One qubit and two modes with transverse and longitudinal coupling

With Pauli matrices X, Y, Z and untruncated oscillators a and b, in units of a's quantum,
H = a†a + b†b + 0.8X(a + a†) + 0.5Z(b + b†).
Bound the ground energy E from below, by sums of squares and by constraints on the ground state's moments.

Bounds are rounded outwards (lower ones down, upper ones up). Gaps and percentages come from the printed numbers, unless stated otherwise.

H is real and commutes with X(−1)^(b†b) and Z(−1)^(a†a). A Ritz state with up to 10 quanta gives E ≤ −0.739465, which is S ≈ 0.739 below the uncoupled level at 0. Dropping the squares A†A with A = 0.8X + a and A†A with A = 0.5Z + b leaves −0.89, so E ≥ −0.8900, a gap of 0.20 S.

Any other squares A†A may be dropped too, if what remains acts on the qubit alone. Letting A combine a, a†, b, b† and qubit operators of the same symmetry gives no real gain. Further terms in A, the best pair first:
iYb and iYb†: −0.7584, 87% closed (in their place, the pair with iYa would reach about −0.7584).

Pruned and rounded, such a certificate is H = R + Σ Qᵢⱼvᵢ†vⱼ, with Q positive semidefinite and given by its lower triangle:
v = (X, a, a†, iYb, iYb†),
Q = [0.699; 0.735, 0.969; 0.065, 0, 0.031; −0.37, 0, −0.171, 0.969; −0.13, −0.171, 0, 0, 0.031].
Expanding reproduces H's terms with oscillators, here up to adjoints:
Xa: 0.735 + 0.065 = 0.8
Zb: 0.37 + 0.13 = 0.5
a†a: 0.969 + 0.031 = 1
b†b: 0.969 + 0.031 = 1
iYab: 0.171 − 0.171 = 0
What remains is R = −0.761, so E ≥ −0.761. This short version closes 86% of the first gap.

Allowing every A that is linear in the oscillators is the same as minimizing ⟨H⟩ over moments of degree 2 with all ⟨A†A⟩ ≥ 0, and gives −0.7584. An eigenstate also has ⟨[H, O]⟩ = 0, which that optimum violates. For example, with shares from unrounded bounds:
[H, Xa] = −0.8 − Xa + i(Yab + Yb†a) has the mean 0.084. Imposed alone, it closes 20% of what is left.
[H, Zb] = −0.5 − Zb − 1.6i(Yab + Ya†b) has the mean 0.030. Imposed alone, it closes 1.4% of what is left.
A ground state has ⟨O†[H, O]⟩ ≥ 0 as well, since O cannot lower its energy. The cases that limit the fourth moments are
O = a²: ⟨1.6Xa†²a + 2a†²a²⟩ ≤ 0.
O = ab: ⟨0.5Za†b†a + 0.8Xa†b†b + 2a†b†ab⟩ ≤ 0.
O = b²: ⟨Zb†²b + 2b†²b²⟩ ≤ 0.

In the table O runs over the products whose commutator fits the degree, and ⟨Oᵢ†[H, Oⱼ]⟩ is a positive matrix.
constraints | moments | lower bound | gap/S | time
degree 2: squares | 8 | −0.7584 | 0.026 | 7 ms
and [H, O] | 8 | −0.7531 | 0.018 | 9 ms
and O†[H, O] | 8 | −0.7531 | 0.018 | 10 ms
degree 4: squares alone | 37 | −0.7584 | 0.026 | 20 ms
and O†[H, O] for O = a², ab, b² | 37 | −0.7407 | 0.0017 | 20 ms
and [H, O] | 37 | −0.74014 | 9.1e-4 | 20 ms
and O†[H, O] | 37 | −0.739499 | 4.6e-5 | 30 ms
Squares of degree 4 alone gain nothing, as their quartic terms cannot cancel. The solver's residuals are bounded with the ground state's ‖aᵏψ‖ ≤ 0.8ᵏ and ‖bᵏψ‖ ≤ 0.5ᵏ, which follow from taking those powers for O. Maximizing ⟨H⟩ under the last row's constraints gives E ≤ −0.73927 with no trial state.

With ⟨H⟩ held below the Ritz bound, the sixth row encloses these moments of the equal mixture of ground states:
moment | first row's optimum (uncertified) | proved
⟨Xa⟩ | −0.712 | [−0.71, −0.69]
⟨Zb⟩ | −0.256 | [−0.23, −0.21]
⟨a²⟩ | 0.570 | [0.55, 0.57]
⟨a†a⟩ | 0.540 | [0.51, 0.55]
⟨b†b⟩ | 0.098 | [0.06, 0.08]